# Turning a rounded numerical certificate into a proof: one C–C π bond and one empty orbital of vinyllithium with the three bonds at C2 each 16° out of plane

Vinyllithium (C₂H₃Li, SMILES [Li]C=C, with its heavy atoms numbered from the left), with the three bonds at C2 each 16° out of plane. Bond lengths in Å: C2–C3 1.33. We keep 2 electrons in 3 localized RHF/6-31G* orbitals, and freeze the other 16. Filled in the mean field: 1 = π(C2–C3). Empty: 2 = p(Li), 3 = π*(C2–C3).

H = Σ h_pq E_pq + ½ Σ (pq|rs) (E_pq E_rs − δ_qr E_ps), where E_pq = a†_p↑ a_q↑ + a†_p↓ a_q↓. It is defined by these rounded integrals, in units of 10 millihartree, with h_pq = h_qp and (pq|rs) = (qp|rs) = (rs|pq). Any others are zero.
h11 = −75, h22 = −25, h33 = −44, h12 = 2, h13 = 1
(11|11) = 43, (11|22) = 19, (11|33) = 45, (22|22) = 21, (22|33) = 19, (33|33) = 51
(12|12) = 1, (13|13) = 13
(11|12) = −2, (11|13) = −1, (22|12) = 1, (33|12) = −2, (33|13) = 2
(13|23) = −2

Proved bounds are rounded outwards, and the gaps between them come from the printed numbers. Means, estimates and other approximate numbers below are rounded one at a time, so a list of them can miss its exact total in the last digit, and one that shows as zero may just be small.

Let E be the lowest energy of 2 electrons with total spin 0. A numerical solver can find a sum of squares that nearly equals H − L, but its output is inexact, so it proves nothing as it stands. The aim is to repair it while giving up as little of L as possible. We keep very few digits here, so that the cost of each step shows.

## A trial state

H is small enough to diagonalize numerically, so we use the ground state and its energy to choose a short trial state, allowing up to nine configurations and 30 determinants in all. For an upper bound, mix these configurations, where |200⟩ means a†_1↑ a†_1↓ acting on the vacuum, and so on:
φ1 = |200⟩
φ2 = |002⟩
The determinant |200⟩ has the energy −2·75 + 43 = −107. By the Slater–Condon rules, the lower triangle of ⟨φi|H + 107|φj⟩ is
φ1: 0
φ2: 13, 70
Take ψ = 50 φ1 − 9 φ2. Then ⟨ψ|H + 107|ψ⟩ = −6030 and ⟨ψ|ψ⟩ = 2581, so E ≤ −107 − 6030/2581 ≤ −109.33.

## The solver's answer

Let e_pqrs = E_pq E_rs − δ_qr E_ps, n_p = E_pp and T_pq = E_pq + E_qp, with numbers in place of subscripts, as in e1123, let N count the electrons, and let S² be the square of their total spin. P_pp = a_p↓ a_p↑ and P_pq = a_q↓ a_p↑ + a_p↓ a_q↑ remove singlet pairs. R_pq = (√2 a_q↑ a_p↑, a_q↓ a_p↑ + a_q↑ a_p↓, √2 a_q↓ a_p↓) removes a triplet pair. S_pq = ½ a_p† σ a_q, with σ the Pauli matrices, is a spin vector. Products of vectors are summed over their components. We give the solver a small penalty, refined over three runs, that favours using fewer operators. The solver says that H − L ≈ Σ G_XY X†Y + Z, with L = −109.37, where
Z = (N − 2)(−54.7 + 26.1 n1 − 4.4 n2 + 30 n3 − 2 T12 + 0.8 T13 + 0.2 T23) + 5.8 S²
vanishes on the states in question. G should be positive semidefinite, which would make the first part a sum of squares. It has these blocks, shown by their lower triangles.

Block 1:
P11: 0
P22: 0.8, 38.4
P33: 0, 1.6, 0.1
P12: 0.1, 2.6, 0.1, 0.2
P13: 0, −0.1, 0, 0, 0
P23: 0, −0.4, 0, 0, 0, 0

Block 2:
R12: 0
R13: −0.1, 0.7
R23: −0.1, 0.5, 0.3

Block 3:
n1: 0
E12: 0.1, 6.7
E13: −0.3, −0.5, 23.1
E21: 0, 0.1, 0, 0
n2: 0, 0.4, −0.9, 0, 0.1
E23: 0, 0, 0.1, 0, 0, 0
E31: 0, −0.1, 4.1, 0, −0.2, 0, 0.7
E32: 0.1, 0, −8.4, 0, 0.3, −0.4, −1.4, 8.1
n3: 0, 0, 0.3, 0, 0, 0, 0.1, −0.1, 0

Block 4:
S11: 0.3
S12: 0.1, 0
S13: 2.4, 0.9, 17.4
S23: −0.1, 0, −0.7, 0
S31: −0.4, −0.2, −3.2, 0.1, 0.6
S32: −1.1, −0.5, −8.6, 0.6, 1.6, 8
S33: −0.2, −0.1, −1.5, 0, 0.3, 0.1, 0.2

## What is wrong with it

First, the identity isn't exact. To find the error ε = H − L − Z − Σ G X†Y, put everything in normal order, using
P_pr†P_qs = e_pqrs + e_psrq, halved for each P with two equal indices
R_pr†R_qs = e_pqrs − e_psrq
E_qp†E_rs = e_pqrs + δ_qr E_ps
S_qp†S_rs = ¾ δ_qr E_ps − ¼ e_pqrs − ½ e_psrq
An operator and its adjoint have the same mean in a real state, so we count them together. For example, here are a few coefficients in H, less those in Z and in each block that has them:
e1112: −4 + 4 − 0.2 − 0.2 + 0.15 = −0.25
e1123: −0.4 + 0.2 − 0.2 + 0.3 = −0.1
e1231: −0.2 + 1 − 0.75 = 0.05
e1323: −4 − 0.2 + 16.8 − 12.75 = −0.15
e1333: 4 − 1.6 − 0.8 − 1.8 = −0.2
Altogether,
ε = −0.03 + 0.075 E11 + 0.05 E12 − 0.05 E13 + 0.05 E22 + 0.1 E23 + 0.05 E33 − 0.025 e1111 − 0.25 e1112 − 0.1 e1123 − 0.1 e1213 − 0.1 e1221 − 0.05 e1223 + 0.05 e1231 + 0.2 e1232 − 0.15 e1233 − 0.1 e1322 − 0.15 e1323 − 0.05 e1332 − 0.2 e1333 − 0.05 e2222 − 0.2 e2223 + 0.1 e2323 − 0.05 e2333 − 0.05 e3333

Second, an optimal G has eigenvalues at zero, and rounding pushes some of them below it. The blocks' lowest eigenvalues, rounded down and checked exactly, are −0.054, −0.057, −0.093 and −0.09.

## The crudest repair

The mean of each E is at most 2 in size, and that of each e at most 4. Adding up the sizes of the coefficients gives ε ≥ −0.03 − 2·0.375 − 4·1.975 = −8.68. A block whose lowest eigenvalue is −η is at least −η Σ X†X, and each X†X is at most its largest eigenvalue:
block 1: Σ X†X ≤ 1 + 1 + 1 + 2 + 2 + 2 = 9
block 2: Σ X†X ≤ 6 + 6 + 6 = 18
block 3: Σ X†X ≤ 4 + 2 + 2 + 2 + 4 + 2 + 2 + 2 + 4 = 24
block 4: Σ X†X ≤ 0.75 + 1.5 + 1.5 + 1.5 + 1.5 + 1.5 + 0.75 = 9
So E ≥ −109.37 − 8.68 − 9·0.054 − 18·0.057 − 24·0.093 − 9·0.09 = −122.604.

## Using the number of pairs

That allows every term of ε to be as bad as the limits of 2 and 4 permit, all at once, although its mean in ψ is only about 0.07. A better way is to treat ε like a Hamiltonian. For a fixed number of particles it is a constant plus a sum over pairs, with its one-particle part shared among each particle's partners. So it is at least that constant, plus the number of singlet pairs times the lowest singlet eigenvalue of that two-particle matrix, and the same for triplets. Here the electrons form 1 singlet and 0 triplet pairs, and the 4 holes 3 and 3. With the eigenvalues rounded down,
by electrons, ε ≥ −0.03 − 0.271 = −0.301
by holes, ε ≥ 0.27 − 3·0.362 − 3·0.045 = −0.951

The same method applies to the sum of the terms −η Σ X†X, whose mean in ψ is about −0.94. By electrons, it is at least −1.068. By holes, it is at least −2.628 + 3·0.081 + 3·0.38 = −1.245. So E ≥ −109.37 − 0.301 − 1.068 = −110.739.

## Letting the pair blocks absorb the errors

An error only matters in the directions where G is nearly zero. Elsewhere G can absorb it for nothing. The blocks of P and R are themselves a two-particle matrix for electrons, and those of their adjoints are one for holes. So add ε, and the terms −η Σ X†X of all the other blocks, to one of these before taking its lowest eigenvalues.
With blocks 1 and 2, by electrons, the sum is at least −0.03 − 1.154 = −1.184.
So E ≥ −109.37 − 1.184 = −110.554.

## Raising only the cheap diagonal entries

Adding η to every diagonal entry of a block costs η times the mean of Σ X†X. It may be cheaper to raise only the entries that its negative directions need, and among those to prefer an X†X with a small mean in ψ.
In block 3 the means are about 3.87, 0.00, 0.06, 1.94, 0.00, 0.06, 1.94, 0.00 and 0.13. Adding 0.05 for n1, 0.01 for E21, 0.02 for n2, 0.07 for E23, 0.14 for E31 and 0.13 for n3 makes it positive.
In block 4 the means are about 0.00, 0.00, 0.05, 0.05, 1.45, 0.00 and 0.00. Adding 0.13 for S11, 0.09 for S12, 0.1 for S23, 0.03 for S31 and 0.08 for S33 makes it positive.
With these in place of the terms in η, the sum by electrons is at least −0.03 − 0.926 = −0.956. So E ≥ −109.37 − 0.956 = −110.326.

## Writing out the squares instead

Another way to make a block positive is to write it as explicit squares. Complete the square on its largest diagonal entry, round the coefficients, and repeat until only rounding errors are left. Squares are positive however they are rounded, and what is left of the block joins ε.
block 3: 23.1|E13 − 0.01 n1 − 0.02 E12 − 0.04 n2 + 0.18 E31 − 0.36 E32 + 0.01 n3|² + 6.69|E12 + 0.01 n1 + 0.01 E21 + 0.06 n2 − 0.02 E32|² + 5.1|E32 − 0.08 E23 + 0.02 E31|²
block 4: 17.4|S13 + 0.14 S11 + 0.05 S12 − 0.04 S23 − 0.18 S31 − 0.49 S32 − 0.09 S33|² + 3.82|S32 + 0.02 S11 − 0.02 S12 + 0.07 S23 + 0.02 S31 − 0.17 S33|²
With no terms in η, the sum by electrons is then at least −0.03 − 0.345 = −0.375. So E ≥ −109.37 − 0.375 = −109.745.

## What each repair costs

| repair | loss from L, in millihartree |
| --- | --- |
| adding up the sizes | 132 |
| counting pairs | 13.7 |
| absorbing the errors | 11.8 |
| raising only the cheap entries | 9.56 |
| writing out the squares | 3.75 |

## Result

So, rounding outwards, −109.75 ≤ E ≤ −109.33 is proved for this Hamiltonian. The window is 0.42 wide (about 4.2 millihartree). Diagonalizing in floating point gives E ≈ −109.37, which isn't part of the proof.

# The same method for one N–H σ bond and one lone pair of nitroxyl

Nitroxyl (HNO, SMILES N=O). Bond lengths in Å: N–H 1.06. We keep 4 electrons in 3 localized RHF/def2-SVP orbitals, and freeze the other 12. Filled in the mean field: 1 = σ(N–H), 2 = sp(N). Empty: 3 = σ*(N–H).

H = Σ h_pq E_pq + ½ Σ (pq|rs) (E_pq E_rs − δ_qr E_ps), where E_pq = a†_p↑ a_q↑ + a†_p↓ a_q↓. It is defined by these rounded integrals, in units of 10 millihartree, with h_pq = h_qp and (pq|rs) = (qp|rs) = (rs|pq). Any others are zero.
h11 = −265, h22 = −246, h33 = −165, h12 = −21, h13 = −33, h23 = −4
(11|11) = 78, (11|22) = 52, (11|33) = 67, (22|22) = 80, (22|33) = 49, (33|33) = 64
(12|12) = 3, (13|13) = 17, (23|23) = 4
(11|12) = 2, (11|13) = 6, (11|23) = 4, (22|12) = 2, (22|13) = 15, (22|23) = −2, (33|12) = 1, (33|13) = 2, (33|23) = 3
(12|13) = 2, (12|23) = 2, (13|23) = −1

Let E be the lowest energy of 4 electrons with total spin 0.

## A trial state

H is small enough to diagonalize numerically, so we use the ground state and its energy to choose a short trial state, allowing up to nine configurations and 30 determinants in all. For an upper bound, mix these configurations, where |↑↓2⟩ means a†_1↑ a†_2↓ a†_3↑ a†_3↓ acting on the vacuum, and so on:
φ1 = |220⟩
φ2 = |022⟩
φ3 = |↑↓2⟩ − |↓↑2⟩
φ4 = |202⟩
The determinant |220⟩ has the energy −2·265 − 2·246 + 78 + 80 + 4·52 − 2·3 = −662. By the Slater–Condon rules, the lower triangle of ⟨φi|H + 662|φj⟩ is
φ1: 0
φ2: 17, 172
φ3: 2, −32, 302
φ4: 4, 3, −32, 178
Take ψ = 50 φ1 − 5 φ2 − φ3 − φ4. Then ⟨ψ|H + 662|ψ⟩ = −4674 and ⟨ψ|ψ⟩ = 2528, so E ≤ −662 − 4674/2528 ≤ −663.84.

## The solver's answer

The solver says that H − L ≈ Σ G_XY X†Y + Z, with L = −663.89, where
Z = (N − 4)(−135.8 + 48.5 n1 + 16.2 n2 + 42.6 n3 + 2 T12 + 7.7 T13 + 2.8 T23) + 14.1 S²
vanishes on the states in question. G should be positive semidefinite, which would make the first part a sum of squares. It has these blocks, shown by their lower triangles.

Block 1:
P11†: 2.4
P22†: 12.8, 68.1
P33†: 0.6, 2.9, 0.1
P12†: 0.2, 0.9, 0, 0
P13†: 0.1, 0.8, 0, 0, 0
P23†: −0.7, −3.8, −0.2, −0.1, 0, 0.2

Block 2:
R12†: 0
R13†: 0.1, 6.5
R23†: 0, 3.4, 1.8

Block 3:
n1: 0.4
E12: −0.5, 0.8
E13: −1.5, 0.7, 48.8
E21: 2.5, −3.7, −0.6, 18.4
n2: −0.4, 0.5, 2.2, −2.5, 0.4
E23: 0, 0.1, 4.4, −0.7, −0.1, 21.9
E31: −0.2, 0.1, 4.9, 0, 0.2, 0, 0.5
E32: 0, 0, −0.9, 0, −0.1, 0.5, −0.1, 0
n3: −0.1, 0.2, −2.7, −1.1, 0, 0.3, −0.3, 0.1, 0.2

Block 4:
S11: 0.7
S12: 0.4, 0.3
S13: 0.2, −1.1, 46
S21: 2.5, 1.6, −4.4, 9.7
S22: −0.4, −0.2, −0.8, −1.2, 0.2
S23: −2.4, −1.6, 6.7, −9.7, 1.2, 9.7
S31: −0.1, 0.1, −4.5, 0.3, 0.1, −0.5, 0.4
S32: 0.1, 0, 0.7, 0.1, 0, −0.1, −0.1, 0
S33: 0.2, 0, 4.1, 0.3, −0.2, −0.1, −0.4, 0.1, 0.4

## What is wrong with it

First, the identity isn't exact. To find the error ε = H − L − Z − Σ G X†Y, put everything in normal order, using
P_pr†P_qs = e_pqrs + e_psrq, halved for each P with two equal indices
R_pr†R_qs = e_pqrs − e_psrq
E_qp†E_rs = e_pqrs + δ_qr E_ps
S_qp†S_rs = ¾ δ_qr E_ps − ¼ e_pqrs − ½ e_psrq
The adjoints of P and R give the same two-electron terms, along with one-electron terms and constants from their commutators. For example, here are a few coefficients in H, less those in Z and in each block that has them:
e1112: 4 − 4 − 0.4 − 4 + 4.35 = −0.05
e1331: 17 + 14.1 + 6.5 − 49.3 + 11.8 = 0.1
e2223: −4 − 5.6 + 7.6 + 0.4 + 1.8 = 0.2
e2332: 4 + 14.1 − 0.2 + 1.8 − 21.9 + 2.225 = 0.025
e3333: 32 − 32.025 − 0.05 − 0.2 + 0.3 = 0.025
Altogether,
ε = −0.11 + 0.225 E11 + 0.15 E12 + 0.05 E13 − 0.05 E22 − 0.3 E23 + 0.25 E33 − 0.05 e1112 − 0.05 e1113 − 0.05 e1122 + 0.25 e1123 − 0.05 e1133 − 0.05 e1213 + 0.1 e1222 + 0.05 e1223 + 0.1 e1231 − 0.05 e1232 − 0.25 e1233 − 0.15 e1313 − 0.05 e1322 + 0.1 e1323 + 0.1 e1331 − 0.2 e1332 + 0.15 e1333 + 0.075 e2222 + 0.2 e2223 − 0.05 e2323 + 0.025 e2332 + 0.025 e3333

Second, an optimal G has eigenvalues at zero, and rounding pushes some of them below it. The blocks' lowest eigenvalues, rounded down and checked exactly, are −0.131, −0.04, −0.099 and −0.136.

## The crudest repair

Adding up the sizes of the coefficients gives ε ≥ −0.11 − 2·1.025 − 4·2.175 = −10.86. A block whose lowest eigenvalue is −η is at least −η Σ X†X, and each X†X is at most its largest eigenvalue:
block 1: Σ X†X ≤ 1 + 1 + 1 + 2 + 2 + 2 = 9
block 2: Σ X†X ≤ 6 + 6 + 6 = 18
block 3: Σ X†X ≤ 4 + 2 + 2 + 2 + 4 + 2 + 2 + 2 + 4 = 24
block 4: Σ X†X ≤ 0.75 + 1.5 + 1.5 + 1.5 + 0.75 + 1.5 + 1.5 + 1.5 + 0.75 = 11.25
So E ≥ −663.89 − 10.86 − 9·0.131 − 18·0.04 − 24·0.099 − 11.25·0.136 = −680.555.

## Using the number of pairs

That allows every term of ε to be as bad as the limits of 2 and 4 permit, all at once, although its mean in ψ is only about 0.23. A better way is to treat ε like a Hamiltonian. Here the electrons form 3 singlet and 3 triplet pairs, and the 2 holes 1 and 0. With the eigenvalues rounded down,
by electrons, ε ≥ −0.11 − 3·0.142 − 3·0.032 = −0.632
by holes, ε ≥ 0.29 − 0.356 = −0.066

The same method applies to the sum of the terms −η Σ X†X, whose mean in ψ is about −1.73. By electrons, it is at least −1.899 − 3·0.236 + 3·0.206 = −1.989. By holes, it is at least −1.188 − 0.67 = −1.858. So E ≥ −663.89 − 0.066 − 1.858 = −665.814.

## Letting the pair blocks absorb the errors

The blocks of P and R are themselves a two-particle matrix for electrons, and those of their adjoints are one for holes. So add ε, and the terms −η Σ X†X of all the other blocks, to one of these before taking its lowest eigenvalues.
With blocks 1 and 2, by holes, the sum is at least −0.898 − 0.782 = −1.68.
So E ≥ −663.89 − 1.68 = −665.57.

## Raising only the cheap diagonal entries

In block 3 the means are about 3.96, 0.02, 0.02, 0.00, 4.00, 0.00, 1.98, 1.98 and 0.04. Adding 0.06 for n1, 0.11 for E12, 0.09 for n2, 0.12 for E31, 0.14 for E32 and 0.24 for n3 makes it positive.
In block 4 the means are about 0.00, 0.01, 0.02, 0.00, 0.00, 0.00, 1.48, 1.48 and 0.00. Adding 0.14 for S11, 0.01 for S12, 0.22 for S21, 0.27 for S22, 0.09 for S23, 0.07 for S31, 0.07 for S32 and 0.15 for S33 makes it positive.
With these in place of the terms in η, the sum by holes is at least −1.27 − 0.255 = −1.525. So E ≥ −663.89 − 1.525 = −665.415.

## Writing out the squares instead

block 3: 48.8|E13 − 0.03 n1 + 0.01 E12 − 0.01 E21 + 0.05 n2 + 0.09 E23 + 0.1 E31 − 0.02 E32 − 0.06 n3|² + 21.5|E23 + 0.01 n1 − 0.03 E21 − 0.01 n2 − 0.02 E31 + 0.03 E32 + 0.03 n3|² + 18.4|E21 + 0.14 n1 − 0.2 E12 − 0.14 n2 − 0.06 n3|²
block 4: 46|S13 − 0.02 S12 − 0.1 S21 − 0.02 S22 + 0.15 S23 − 0.1 S31 + 0.02 S32 + 0.09 S33|² + 9.24|S21 + 0.27 S11 + 0.16 S12 − 0.14 S22 − 0.98 S23 − 0.02 S31 + 0.02 S32 + 0.08 S33|²
With no terms in η, the sum by holes is then at least −0.36468 − 0.905 = −1.26968. So E ≥ −663.89 − 1.26968 = −665.15968.

## What each repair costs

| repair | loss from L, in millihartree |
| --- | --- |
| adding up the sizes | 167 |
| counting pairs | 19.2 |
| absorbing the errors | 16.8 |
| raising only the cheap entries | 15.3 |
| writing out the squares | 12.7 |

## Result

So, rounding outwards, −665.16 ≤ E ≤ −663.84 is proved for this Hamiltonian. The window is 1.32 wide (about 13 millihartree). Diagonalizing in floating point gives E ≈ −663.89, which isn't part of the proof.

# The same method for one N–H σ bond and one lone pair of nitroxyl with its N–H bond stretched to 1.50 Å

Nitroxyl (HNO, SMILES N=O), with its N–H bond stretched from 1.06 to 1.50 Å. We keep 4 electrons in 3 localized RHF/def2-SVP orbitals, and freeze the other 12. Filled in the mean field: 1 = σ(N–H), 2 = sp(N). Empty: 3 = σ*(N–H).

H = Σ h_pq E_pq + ½ Σ (pq|rs) (E_pq E_rs − δ_qr E_ps), where E_pq = a†_p↑ a_q↑ + a†_p↓ a_q↓. It is defined by these rounded integrals, in units of 10 millihartree, with h_pq = h_qp and (pq|rs) = (qp|rs) = (rs|pq). Any others are zero.
h11 = −211, h22 = −248, h33 = −166, h12 = −20, h13 = −35, h23 = −5
(11|11) = 59, (11|22) = 48, (11|33) = 55, (22|22) = 80, (22|33) = 48, (33|33) = 56
(12|12) = 4, (13|13) = 18, (23|23) = 5
(11|12) = 5, (11|13) = 4, (11|23) = 4, (22|12) = −1, (22|13) = 17, (22|23) = −2, (33|12) = 3, (33|13) = 2, (33|23) = 3
(12|13) = 1, (12|23) = 4, (13|23) = −1

Let E be the lowest energy of 4 electrons with total spin 0.

## A trial state

H is small enough to diagonalize numerically, so we use the ground state and its energy to choose a short trial state, allowing up to nine configurations and 30 determinants in all. For an upper bound, mix these configurations, where |↑↓2⟩ means a†_1↑ a†_2↓ a†_3↑ a†_3↓ acting on the vacuum, and so on:
φ1 = |220⟩
φ2 = |022⟩
φ3 = |↑↓2⟩ − |↓↑2⟩
φ4 = |202⟩
The determinant |220⟩ has the energy −2·211 − 2·248 + 59 + 80 + 4·48 − 2·4 = −595. By the Slater–Condon rules, the lower triangle of ⟨φi|H + 595|φj⟩ is
φ1: 0
φ2: 18, 85
φ3: 2, −28, 190
φ4: 5, 4, −16, 140
Take ψ = 100 φ1 − 21 φ2 − 4 φ3 − 3 φ4. Then ⟨ψ|H + 595|ψ⟩ = −42999 and ⟨ψ|ψ⟩ = 10482, so E ≤ −595 − 42999/10482 ≤ −599.10.

## The solver's answer

The solver says that H − L ≈ Σ G_XY X†Y + Z, with L = −599.13, where
Z = (N − 4)(−137.4 + 34.2 n1 + 24.6 n2 + 33.3 n3 + 9.2 T12 + 4.7 T13 + 4.2 T23) + 7.2 S²
vanishes on the states in question. G should be positive semidefinite, which would make the first part a sum of squares. It has these blocks, shown by their lower triangles.

Block 1:
P11†: 2.4
P22†: 9.8, 40.5
P33†: 1, 4.3, 0.5
P12†: −2.3, −9.4, −1, 2.4
P13†: 0.6, 2.5, 0.3, −0.6, 0.2
P23†: −1.1, −4.5, −0.5, 1.1, −0.3, 0.5

Block 2:
n1: 0.7
E12: −0.4, 0.3
E13: −3.7, 1.9, 28
E21: 2.7, −1.8, −10.4, 12.3
n2: −0.7, 0.4, 3.6, −2.7, 0.7
E23: 0.1, −0.1, 1.7, 0, −0.3, 15.1
E31: −0.7, 0.4, 5.8, −2.1, 0.7, −0.3, 1.2
E32: 0.2, −0.1, −1.2, 0.4, −0.2, 0.5, −0.3, 0.1
n3: 0.1, 0, −1.3, 0, −0.1, 0.3, −0.3, 0.1, 0.1

Block 3:
S11: 1.5
S12: 0.4, 0.1
S13: −5.1, −1.4, 18.4
S21: 5.1, 1.4, −16.5, 16.8
S22: −0.5, −0.2, 1.7, −1.8, 0.2
S23: −4.3, −1.2, 12.9, −14.5, 1.6, 13.1
S31: 1, 0.3, −3.6, 3.1, −0.3, −2.4, 0.7
S32: −0.1, 0, 0.4, −0.2, 0, 0.1, −0.1, 0
S33: −0.6, −0.2, 2.3, −1.9, 0.2, 1.3, −0.5, 0.1, 0.3

## What is wrong with it

First, the identity isn't exact.
For example, here are a few coefficients in H, less those in Z and in each block that has them:
e1112: 10 − 18.4 + 4.6 − 4.6 + 8.25 = −0.15
e1331: 18 + 7.2 − 0.2 − 29.2 + 4.175 = −0.025
e1333: 4 − 9.4 − 0.6 + 3.2 + 2.7 = −0.1
e2332: 5 + 7.2 − 0.5 − 15.2 + 3.475 = −0.025
e3333: 28 − 27.9 − 0.25 − 0.1 + 0.225 = −0.025
Altogether,
ε = −0.07 + 0.15 E11 + 0.25 E12 + 0.35 E13 − 0.125 E22 + 0.15 E23 + 0.05 E33 − 0.075 e1111 − 0.15 e1112 + 0.05 e1113 − 0.3 e1123 − 0.05 e1133 − 0.1 e1212 − 0.1 e1213 − 0.075 e1221 + 0.15 e1223 + 0.05 e1231 + 0.3 e1232 − 0.05 e1233 − 0.025 e1331 + 0.1 e1332 − 0.1 e1333 + 0.05 e2233 − 0.15 e2323 − 0.025 e2332 − 0.1 e2333 − 0.025 e3333

Second, an optimal G has eigenvalues at zero, and rounding pushes some of them below it. The blocks' lowest eigenvalues, rounded down and checked exactly, are −0.029, −0.12 and −0.133.

## The crudest repair

Adding up the sizes of the coefficients gives ε ≥ −0.07 − 2·1.075 − 4·2.025 = −10.32. A block whose lowest eigenvalue is −η is at least −η Σ X†X, and each X†X is at most its largest eigenvalue:
block 1: Σ X†X ≤ 1 + 1 + 1 + 2 + 2 + 2 = 9
block 2: Σ X†X ≤ 4 + 2 + 2 + 2 + 4 + 2 + 2 + 2 + 4 = 24
block 3: Σ X†X ≤ 0.75 + 1.5 + 1.5 + 1.5 + 0.75 + 1.5 + 1.5 + 1.5 + 0.75 = 11.25
So E ≥ −599.13 − 10.32 − 9·0.029 − 24·0.12 − 11.25·0.133 = −614.08725.

## Using the number of pairs

That allows every term of ε to be as bad as the limits of 2 and 4 permit, all at once, although its mean in ψ is only about −0.01. A better way is to treat ε like a Hamiltonian. Here the electrons form 3 singlet and 3 triplet pairs, and the 2 holes 1 and 0. With the eigenvalues rounded down,
by electrons, ε ≥ −0.07 − 3·0.411 − 3·0.091 = −1.576
by holes, ε ≥ 0.13 − 0.765 = −0.635

The same method applies to the sum of the terms −η Σ X†X, whose mean in ψ is about −1.87. By electrons, it is at least −0.261 − 3·0.48 − 3·0.075 = −1.926. By holes, it is at least −1.44 − 0.457 = −1.897. So E ≥ −599.13 − 0.635 − 1.897 = −601.662.

## Letting the pair blocks absorb the errors

The blocks of P and R are themselves a two-particle matrix for electrons, and those of their adjoints are one for holes. So add ε, and the terms −η Σ X†X of all the other blocks, to one of these before taking its lowest eigenvalues.
With block 1, by holes, the sum is at least −1.31 − 0.792 = −2.102.
So E ≥ −599.13 − 2.102 = −601.232.

## Raising only the cheap diagonal entries

In block 2 the means are about 3.82, 0.09, 0.09, 0.01, 3.99, 0.00, 1.91, 1.91 and 0.18. Adding 0.02 for n1, 1.05 for E13, 1.53 for E21, 0.11 for E31, 0.11 for E32 and 0.08 for n3 makes it positive.
In block 3 the means are about 0.00, 0.06, 0.07, 0.00, 0.00, 0.00, 1.43, 1.43 and 0.00. Adding 0.12 for S11, 0.15 for S12, 0.36 for S21, 0.12 for S22, 0.05 for S31, 0.04 for S32 and 0.25 for S33 makes it positive.
With these in place of the terms in η, the sum by holes is at least −0.27 − 3.951 = −4.221. So E ≥ −599.13 − 4.221 = −603.351.

## Writing out the squares instead

block 2: 28|E13 − 0.13 n1 + 0.07 E12 − 0.37 E21 + 0.13 n2 + 0.06 E23 + 0.21 E31 − 0.04 E32 − 0.05 n3|² + 15|E23 + 0.02 n1 − 0.01 E12 + 0.04 E21 − 0.03 n2 − 0.04 E31 + 0.04 E32 + 0.03 n3|² + 8.44|E21 + 0.16 n1 − 0.13 E12 − 0.16 n2 + 0.01 E31 − 0.06 n3|²
block 3: 18.4|S13 − 0.28 S11 − 0.08 S12 − 0.9 S21 + 0.09 S22 + 0.7 S23 − 0.2 S31 + 0.02 S32 + 0.13 S33|² + 4.08|S23 − 0.17 S11 − 0.04 S12 − 0.71 S21 + 0.11 S22 + 0.04 S31 − 0.04 S32 − 0.09 S33|²
With no terms in η, the sum by holes is then at least 0.104464 − 0.703 = −0.598536. So E ≥ −599.13 − 0.598536 = −599.728536.

## What each repair costs

| repair | loss from L, in millihartree |
| --- | --- |
| adding up the sizes | 150 |
| counting pairs | 25.3 |
| absorbing the errors | 21.0 |
| raising only the cheap entries | 42.2 |
| writing out the squares | 5.99 |

## Result

So, rounding outwards, −599.73 ≤ E ≤ −599.10 is proved for this Hamiltonian. The window is 0.63 wide (about 6.3 millihartree). Diagonalizing in floating point gives E ≈ −599.13, which isn't part of the proof.

# The same method for 4 electrons in 3 orbitals of nitroxyl with its N–H bond stretched to 2.70 Å

Nitroxyl (HNO, SMILES N=O), with its N–H bond stretched from 1.06 to 2.70 Å. Bond lengths in Å: N–O 1.20. We keep 4 electrons in 3 localized RHF/def2-SVP orbitals, and freeze the other 12. Filled in the mean field: 1 = σ(N–H), 2 = sp(N). Empty: 3 = σ*(O–N–H).

H = Σ h_pq E_pq + ½ Σ (pq|rs) (E_pq E_rs − δ_qr E_ps), where E_pq = a†_p↑ a_q↑ + a†_p↓ a_q↓. It is defined by these rounded integrals, in units of 10 millihartree, with h_pq = h_qp and (pq|rs) = (qp|rs) = (rs|pq). Any others are zero.
h11 = −155, h22 = −242, h33 = −149, h12 = −4, h13 = 39, h23 = 3
(11|11) = 40, (11|22) = 41, (11|33) = 40, (22|22) = 78, (22|33) = 44, (33|33) = 44
(12|12) = 5, (13|13) = 18, (23|23) = 6
(11|12) = 1, (11|13) = −2, (11|23) = −2, (22|12) = −1, (22|13) = −21, (22|23) = 1, (33|12) = 1, (33|13) = −4, (33|23) = −1
(12|23) = −5

Let E be the lowest energy of 4 electrons with total spin 0.

## A trial state

H is small enough to diagonalize numerically, so we use the ground state and its energy to choose a short trial state, allowing up to nine configurations and 30 determinants in all. For an upper bound, mix these configurations, where |↑↓2⟩ means a†_1↑ a†_2↓ a†_3↑ a†_3↓ acting on the vacuum, and so on:
φ1 = |220⟩
φ2 = |022⟩
φ3 = |202⟩
φ4 = |↑↓2⟩ − |↓↑2⟩
φ5 = |↑2↓⟩ − |↓2↑⟩
The determinant |220⟩ has the energy −2·155 − 2·242 + 40 + 78 + 4·41 − 2·5 = −522. By the Slater–Condon rules, the lower triangle of ⟨φi|H + 522|φj⟩ is
φ1: 0
φ2: 18, 26
φ3: 6, 5, 122
φ4: 0, −6, −2, 122
φ5: 0, −4, 10, −2, 58
Take ψ = 50 φ1 − 26 φ2 − φ3 − φ4 − φ5. Then ⟨ψ|H + 522|ψ⟩ = −29770 and ⟨ψ|ψ⟩ = 3181, so E ≤ −522 − 29770/3181 ≤ −531.35.

## The solver's answer

The solver says that H − L ≈ Σ G_XY X†Y + Z, with L = −531.37, where
Z = (N − 4)(−117.3 + 14.7 n1 + 33.6 n2 + 21.1 n3 + 4 T12 − 5.3 T13 − 3.8 T23) + S²
vanishes on the states in question. G should be positive semidefinite, which would make the first part a sum of squares. It has these blocks, shown by their lower triangles.

Block 1:
P11†: 11.9
P22†: 7.1, 12.2
P33†: 6.3, 4.3, 3.3
P12†: −2.4, −4.2, −1.5, 2
P13†: 2.1, −4.6, 0.7, 1.5, 4.6
P23†: 3.1, 5.6, 1.9, −2.6, −2.1, 3.4

Block 2:
R12†: 0.1
R13†: 0.1, 0.1
R23†: 0.5, 0.3, 2.3

Block 3:
n1: 0.1
E12: 0, 0
E13: 0.8, 0.1, 11.5
E21: 0.2, −0.4, −1.7, 8.5
n2: −0.1, 0, −0.5, −0.2, 0
E23: 0.3, −0.1, 2.7, 3, −0.1, 13.8
E31: 0.4, 0.1, 5.8, −1, −0.3, 1, 3
E32: 0, 0, −0.2, 0.1, 0, 0.3, −0.1, 0
n3: 0, 0, 0.4, −0.2, 0, 0, 0.2, 0, 0

Block 4:
S11: 0
S12: 0, 0
S13: 0.1, 0.1, 0.2
S21: 0.9, 0.8, 2, 17.6
S22: 0, 0, 0.1, 0.7, 0
S23: 1.2, 1.1, 2.7, 23.6, 0.9, 31.8
S31: 0, 0, −0.1, −0.6, 0, −0.8, 0
S32: 0, 0, −0.1, −0.6, 0, −0.8, 0, 0
S33: −0.1, 0, −0.1, −1, 0, −1.3, 0, 0, 0.1

## What is wrong with it

First, the identity isn't exact.
For example, here are a few coefficients in H, less those in Z and in each block that has them:
e1122: 41 − 47.8 − 2 − 0.1 + 0.2 + 8.8 = 0.1
e1233: 2 − 8 + 4.2 − 0.6 + 0.4 + 2.2 = 0.2
e1322: −42 + 10.6 + 5.2 + 1 + 1.6 + 23.65 = 0.05
e1331: 18 + 1 − 4.6 + 0.1 − 14.5 − 0.05 = −0.05
e2332: 6 + 1 − 3.4 + 2.3 − 13.8 + 7.95 = 0.05
Altogether,
ε = −0.23 − 0.05 E11 − 0.05 E12 + 0.05 E13 + 0.15 E22 + 0.3 E23 − 0.025 E33 − 0.25 e1112 + 0.15 e1113 + 0.1 e1122 − 0.1 e1123 + 0.05 e1133 − 0.1 e1212 − 0.15 e1222 + 0.1 e1223 − 0.05 e1231 − 0.05 e1232 + 0.2 e1233 − 0.05 e1313 + 0.05 e1322 + 0.05 e1323 − 0.05 e1331 − 0.05 e1332 − 0.15 e1333 + 0.05 e2222 − 0.05 e2223 − 0.1 e2323 + 0.05 e2332 − 0.15 e2333 + 0.075 e3333

Second, an optimal G has eigenvalues at zero, and rounding pushes some of them below it. The blocks' lowest eigenvalues, rounded down and checked exactly, are −0.07, −0.023, −0.077 and −0.168.

## The crudest repair

Adding up the sizes of the coefficients gives ε ≥ −0.23 − 2·0.625 − 4·2.175 = −10.18. A block whose lowest eigenvalue is −η is at least −η Σ X†X, and each X†X is at most its largest eigenvalue:
block 1: Σ X†X ≤ 1 + 1 + 1 + 2 + 2 + 2 = 9
block 2: Σ X†X ≤ 6 + 6 + 6 = 18
block 3: Σ X†X ≤ 4 + 2 + 2 + 2 + 4 + 2 + 2 + 2 + 4 = 24
block 4: Σ X†X ≤ 0.75 + 1.5 + 1.5 + 1.5 + 0.75 + 1.5 + 1.5 + 1.5 + 0.75 = 11.25
So E ≥ −531.37 − 10.18 − 9·0.07 − 18·0.023 − 24·0.077 − 11.25·0.168 = −546.332.

## Using the number of pairs

That allows every term of ε to be as bad as the limits of 2 and 4 permit, all at once, although its mean in ψ is only about 0.45. A better way is to treat ε like a Hamiltonian. Here the electrons form 3 singlet and 3 triplet pairs, and the 2 holes 1 and 0. With the eigenvalues rounded down,
by electrons, ε ≥ −0.23 − 3·0.238 − 3·0.091 = −1.217
by holes, ε ≥ 0.77 − 0.902 = −0.132

The same method applies to the sum of the terms −η Σ X†X, whose mean in ψ is about −1.50. By electrons, it is at least −1.044 − 3·0.216 + 3·0.018 = −1.638. By holes, it is at least −0.924 − 0.644 = −1.568. So E ≥ −531.37 − 0.132 − 1.568 = −533.07.

## Letting the pair blocks absorb the errors

The blocks of P and R are themselves a two-particle matrix for electrons, and those of their adjoints are one for holes. So add ε, and the terms −η Σ X†X of all the other blocks, to one of these before taking its lowest eigenvalues.
With blocks 1 and 2, by holes, the sum is at least −0.154 − 1.209 = −1.363.
So E ≥ −531.37 − 1.363 = −532.733.

## Raising only the cheap diagonal entries

In block 3 the means are about 3.15, 0.43, 0.43, 0.00, 4.00, 0.00, 1.57, 1.57 and 0.85. Adding 0.05 for n1, 0.07 for E12, 0.08 for E13, 0.1 for n2, 0.03 for E31, 0.03 for E32 and 0.04 for n3 makes it positive.
In block 4 the means are about 0.00, 0.32, 0.32, 0.00, 0.00, 0.00, 1.18, 1.18 and 0.00. Adding 0.29 for S11, 0.2 for S12, 0.16 for S13, 0.01 for S21, 0.36 for S22, 0.11 for S31, 0.11 for S32 and 0.23 for S33 makes it positive.
With these in place of the terms in η, the sum by holes is at least 0.01 − 1.055 = −1.045. So E ≥ −531.37 − 1.045 = −532.415.

## Writing out the squares instead

block 3: 13.8|E23 + 0.02 n1 − 0.01 E12 + 0.2 E13 + 0.22 E21 − 0.01 n2 + 0.07 E31 + 0.02 E32|² + 10.9|E13 + 0.07 n1 + 0.01 E12 − 0.21 E21 − 0.04 n2 + 0.51 E31 − 0.02 E32 + 0.04 n3|² + 7.35|E21 + 0.04 n1 − 0.05 E12 − 0.04 n2 − 0.01 E31 − 0.01 n3|²
block 4: 31.8|S23 + 0.04 S11 + 0.03 S12 + 0.08 S13 + 0.74 S21 + 0.03 S22 − 0.03 S31 − 0.03 S32 − 0.04 S33|² + 0.19|S21 − 0.22 S11 + 0.5 S12 + 0.63 S13 − 0.03 S22 + 0.57 S31 + 0.57 S32 − 0.32 S33|²
With no terms in η, the sum by holes is then at least 0.1479 − 0.703 = −0.5551. So E ≥ −531.37 − 0.5551 = −531.9251.

## What each repair costs

| repair | loss from L, in millihartree |
| --- | --- |
| adding up the sizes | 150 |
| counting pairs | 17.0 |
| absorbing the errors | 13.6 |
| raising only the cheap entries | 10.4 |
| writing out the squares | 5.55 |

## Result

So, rounding outwards, −531.93 ≤ E ≤ −531.35 is proved for this Hamiltonian. The window is 0.58 wide (about 5.8 millihartree). Diagonalizing in floating point gives E ≈ −531.37, which isn't part of the proof.